Temple and Schur bounds for Cr₄Ni as a bow tie

Site 1 is Ni²⁺ (s = 1); sites 2, 3, 4, 5 are Cr³⁺ (s = 3/2). H = Σ J Sᵢ·Sⱼ over 6 bonds (model values, cm⁻¹):
J = 12 on 1–2, 1–4
J = 10 on 1–3, 1–5, 2–3, 4–5
Bound E(S), the lowest energy of total spin S, and find the ground state's spin.

Bounds are rounded outwards (lower ones down, upper ones up), and the squared elements w and the terms of Schur's sum are rounded up. Errors and differences come from the printed numbers.

With S(…) summing spins, H is H₀ = 10 S₂·S₃ + 10 S₄·S₅ + 10 S₁·S(2,3,4,5) plus V = 2 S₁·S₂ + 2 S₁·S₄. If S(2,3), S(4,5) and S(2,3,4,5) have spins a, b and c, H₀ has Kambe's levels ε = 5 a(a+1) + 5 b(b+1) − 5 c(c+1) + 5 S(S+1) − 85. Piece by piece,
  2 S₁·S(2,4) ≥ −2×1×(3 + 1) = −8
So V ≥ −8.

By Weyl, a sector's nth level is at least its nth ε − 8; ρ is this bound for n = 2. Its first Kambe state has ⟨H⟩ = η ≥ E, where each bond of V adds J × projection factors × the dot product of the groups it joins. V's squared elements w to other states follow from 6j symbols, and only nonzero ones are listed. Temple gives E ≥ η − Σw/(ρ − η) if η < ρ. The Schur complement gives E ≥ L if L < ρ and Σ w/(ε − 8 − L) ≤ η − L.

S = 1, 24 multiplets: (a, b, c) = (1, 1, 2) at ε = −85, (0, 0, 0) at −75, (0, 1, 1) at −75, (1, 0, 1) at −75, …
  η = −85 + 2×(1/4)×(−3) + 2×(1/4)×(−3) = −88, and ρ = −83.
  To (0, 1, 1) at −75: w = 2²×25/24 < 4.167
  To (1, 0, 1) at −75: w = 2²×25/24 < 4.167
  To (1, 2, 2) at −65: w = 2²×9/20 = 1.8
  To (2, 1, 2) at −65: w = 2²×9/20 = 1.8
  To (1, 2, 1) at −45: w = 2²×1/60 < 0.06667
  To (2, 1, 1) at −45: w = 2²×1/60 < 0.06667
  Temple: E ≥ −88 − 12.06734/5 ≥ −90.414.
  Schur: L = −89.504 works, as 4.167/6.504 + 4.167/6.504 + 1.8/16.504 + 1.8/16.504 + 0.06667/36.504 + 0.06667/36.504 ≤ 0.6407 + 0.6407 + 0.1091 + 0.1091 + 0.0019 + 0.0019 = 1.5034 ≤ 1.504.

S = 0, 9 multiplets: (a, b, c) = (0, 1, 1) at ε = −85, (1, 0, 1) at −85, (1, 1, 1) at −75, (1, 2, 1) at −55, …
  η = −85 + 0 + 2×(1/2)×(−2) = −87. The lowest ε is degenerate, so Weyl's E ≥ −93 stands.

Diagonalization certifies −88.92400 ≤ E(1) ≤ −88.92399. Errors from that upper end, relative to η − E ≈ −88 + 88.92399 = 0.92399, with Schur and Ritz keeping the lowest Kambe states exactly:
  Weyl: ≥ −93 (441%)
  Temple: ≥ −90.414 (161%)
  1 state: ≥ −89.504 (63%), ≤ −88 (100%)
  6 states: ≥ −88.972 (5.2%), ≤ −88.761 (18%)
  9 states: ≥ −88.9273 (0.36%), ≤ −88.905 (2.1%)
  16 states: ≥ −88.92400 (<0.01%), ≤ −88.92397 (<0.01%)
Second-order perturbation theory, −88 − 4.167/10 − 4.167/10 − 1.8/20 − 1.8/20 − 0.06667/40 − 0.06667/40 ≈ −89.017, is too low by 10% of η − E.

For other spins Weyl gives E(2) ≥ −83 from (1, 2, 3), E(3) ≥ −73 from (2, 2, 4), E(4) ≥ −53 from (2, 3, 5), and no less for the rest. That leaves S = 0 and 1 open. With every sector diagonalized, E(1) ≤ −88.92399 and any other spin has E ≥ −88.7412, so 1 is lowest, by at least 0.18279 cm⁻¹.